Local energies for hard-core bosons on a graph of seven sites and eleven bonds

The bonds ⟨ij⟩ are 1–2, 1–3, 2–3, 2–4, 2–5, 3–4, 3–5, 3–6, 3–7, 5–6, 5–7. N bosons, at most one to a site, have H = Σ [V nᵢnⱼ − t(bᵢ†bⱼ + bⱼ†bᵢ)]. Enclose the lowest eigenvalue E₀ for
  (a) N = 3; t = 1; V = −2
  (b) N = 3; t = 3 on 2–5, 1 on 2–3, 3–5 and 2 elsewhere; V = 2 on 2–3, 3–5 and 6 elsewhere

Bounds are rounded outwards (lower ones down, upper ones up). Percentages come from the rounded numbers as printed.

(a) No off-diagonal element is positive, so by Perron–Frobenius some ground state is nonnegative and has every symmetry. Up to the site permutations (1 6 4 7)(2 5) and (1 4), the amplitudes (with their weights) are ψ₁ on 1110000 (4), ψ₂ on 1101000 (2), ψ₃ on 1100100 (4), ψ₄ on 1100010 (8), ψ₅ on 1011000 (2), ψ₆ on 1010100 (4), ψ₇ on 1010010 (4), ψ₈ on 1001100 (2), ψ₉ on 1001010 (4), ψ₁₀ on 0110100 (1). The weight w counts the configurations that share an amplitude. H is symmetric for the squared norm Σ wψ², and ⟨H⟩ = Σ wψ(Hψ)/Σ wψ². On the amplitudes, H acts as
  (Hψ)₁ = −6ψ₁ − ψ₂ − ψ₃ − 2ψ₄ − ψ₅ − ψ₆
  (Hψ)₂ = −2ψ₁ − 4ψ₂ − ψ₅ − ψ₈
  (Hψ)₃ = −ψ₁ − 4ψ₃ − 2ψ₄ − ψ₆ − ψ₈ − ψ₁₀
  (Hψ)₄ = −ψ₁ − ψ₃ − 3ψ₄ − ψ₆ − ψ₇ − ψ₉
  (Hψ)₅ = −2ψ₁ − ψ₂ − 4ψ₅ − ψ₈ − 2ψ₉
  (Hψ)₆ = −ψ₁ − ψ₃ − 2ψ₄ − 4ψ₆ − 2ψ₇ − ψ₈ − ψ₁₀
  (Hψ)₇ = −2ψ₄ − 2ψ₆ − 4ψ₇ − 2ψ₉
  (Hψ)₈ = −ψ₂ − 2ψ₃ − ψ₅ − 2ψ₆ − 2ψ₉
  (Hψ)₉ = −2ψ₄ − ψ₅ − 2ψ₇ − ψ₈
  (Hψ)₁₀ = −4ψ₃ − 4ψ₆ − 6ψ₁₀
The row sums are −12, −8, −10, −8, −10, −12, −10, −8, −6, −14, so E₀ ≥ −14 (Gershgorin).

For any positive ψ, the lowest level is a weighted average of the entry-by-entry ratios Hψ/ψ, as the overlap of ψ with that nonnegative ground state shows. So the least ratio is a lower bound (Barta), while ⟨H⟩ is an upper bound. ψ = (3, 2, 3, 2, 2, 3, 2, 2, 2, 5) gives Hψ = (−32, −18, −29, −19, −22, −33, −22, −20, −12, −54), with ratios of about −10.67, −9, −9.67, −9.5, −11, −11, −11, −10, −6, −10.8. The least gives E₀ ≥ −11, and ⟨H⟩ = (−384 − 72 − 348 − 304 − 88 − 396 − 176 − 80 − 96 − 270)/(36 + 8 + 36 + 32 + 8 + 36 + 16 + 8 + 16 + 25) = −2214/221 ≤ −10.0180.

ψ = (11, 6, 10, 6, 7, 12, 7, 7, 4, 20) gives Hψ = (−113, −60, −102, −62, −71, −122, −72, −65, −40, −208), with ratios of about −10.27, −10, −10.2, −10.33, −10.14, −10.17, −10.29, −9.29, −10, −10.4. The least gives E₀ ≥ −52/5 = −10.4, and ⟨H⟩ = (−4972 − 720 − 4080 − 2976 − 994 − 5856 − 2016 − 910 − 640 − 4160)/(484 + 72 + 400 + 288 + 98 + 576 + 196 + 98 + 64 + 400) = −2277/223 ≤ −10.2107.

Hence −10.4 ≤ E₀ ≤ −10.2107, a gap of 4.5% of the trial energy's depth below the best unsymmetrized configuration (at −6). Numerically (uncertified) E₀ ≈ −10.2165, so the lower bound has 97% of the slack.

(b) Now
  (Hψ)₁ = 14ψ₁ − 2ψ₂ − ψ₃ − 4ψ₄ − 2ψ₅ − 3ψ₆
  (Hψ)₂ = −4ψ₁ + 12ψ₂ − ψ₅ − 3ψ₈
  (Hψ)₃ = −ψ₁ + 12ψ₃ − 4ψ₄ − ψ₆ − 2ψ₈ − 2ψ₁₀
  (Hψ)₄ = −2ψ₁ − 2ψ₃ + 3ψ₄ − 2ψ₆ − ψ₇ − 2ψ₉
  (Hψ)₅ = −4ψ₁ − ψ₂ + 12ψ₅ − ψ₈ − 4ψ₉
  (Hψ)₆ = −3ψ₁ − ψ₃ − 4ψ₄ + 8ψ₆ − 4ψ₇ − 2ψ₈ − 2ψ₁₀
  (Hψ)₇ = −2ψ₄ − 4ψ₆ + 12ψ₇ − 4ψ₉
  (Hψ)₈ = −3ψ₂ − 4ψ₃ − ψ₅ − 4ψ₆ − 4ψ₉
  (Hψ)₉ = −4ψ₄ − 2ψ₅ − 4ψ₇ − 2ψ₈
  (Hψ)₁₀ = −8ψ₃ − 8ψ₆ + 10ψ₁₀
The row sums are 2, 4, 2, −6, 2, −8, 2, −16, −12, −6, so E₀ ≥ −16.

ψ = (2, 2, 2, 3, 2, 3, 2, 6, 5, 3) gives Hψ = (−3, −4, −11, −17, −12, −22, −14, −48, −36, −10), with ratios of about −1.5, −2, −5.5, −5.67, −6, −7.33, −7, −8, −7.2, −3.33. The least gives E₀ ≥ −8, and ⟨H⟩ = (−24 − 16 − 88 − 408 − 48 − 264 − 112 − 576 − 720 − 30)/(16 + 8 + 16 + 72 + 8 + 36 + 16 + 72 + 100 + 9) = −2286/353 ≤ −6.4759.

ψ = (4, 4, 5, 7, 5, 8, 6, 18, 14, 7) gives Hψ = (−19, −27, −30, −47, −34, −55, −30, −125, −98, −34), with ratios of about −4.75, −6.75, −6, −6.71, −6.8, −6.875, −5, −6.94, −7, −4.86. The least gives E₀ ≥ −7, and ⟨H⟩ = (−304 − 216 − 600 − 2632 − 340 − 1760 − 720 − 4500 − 5488 − 238)/(64 + 32 + 100 + 392 + 50 + 256 + 144 + 648 + 784 + 49) ≤ −6.6685.

Hence −7 ≤ E₀ ≤ −6.6685, a gap of 5.0% of the trial energy's depth below the best unsymmetrized configuration (at 0). Numerically E₀ ≈ −6.6940, so the lower bound has 92% of the slack.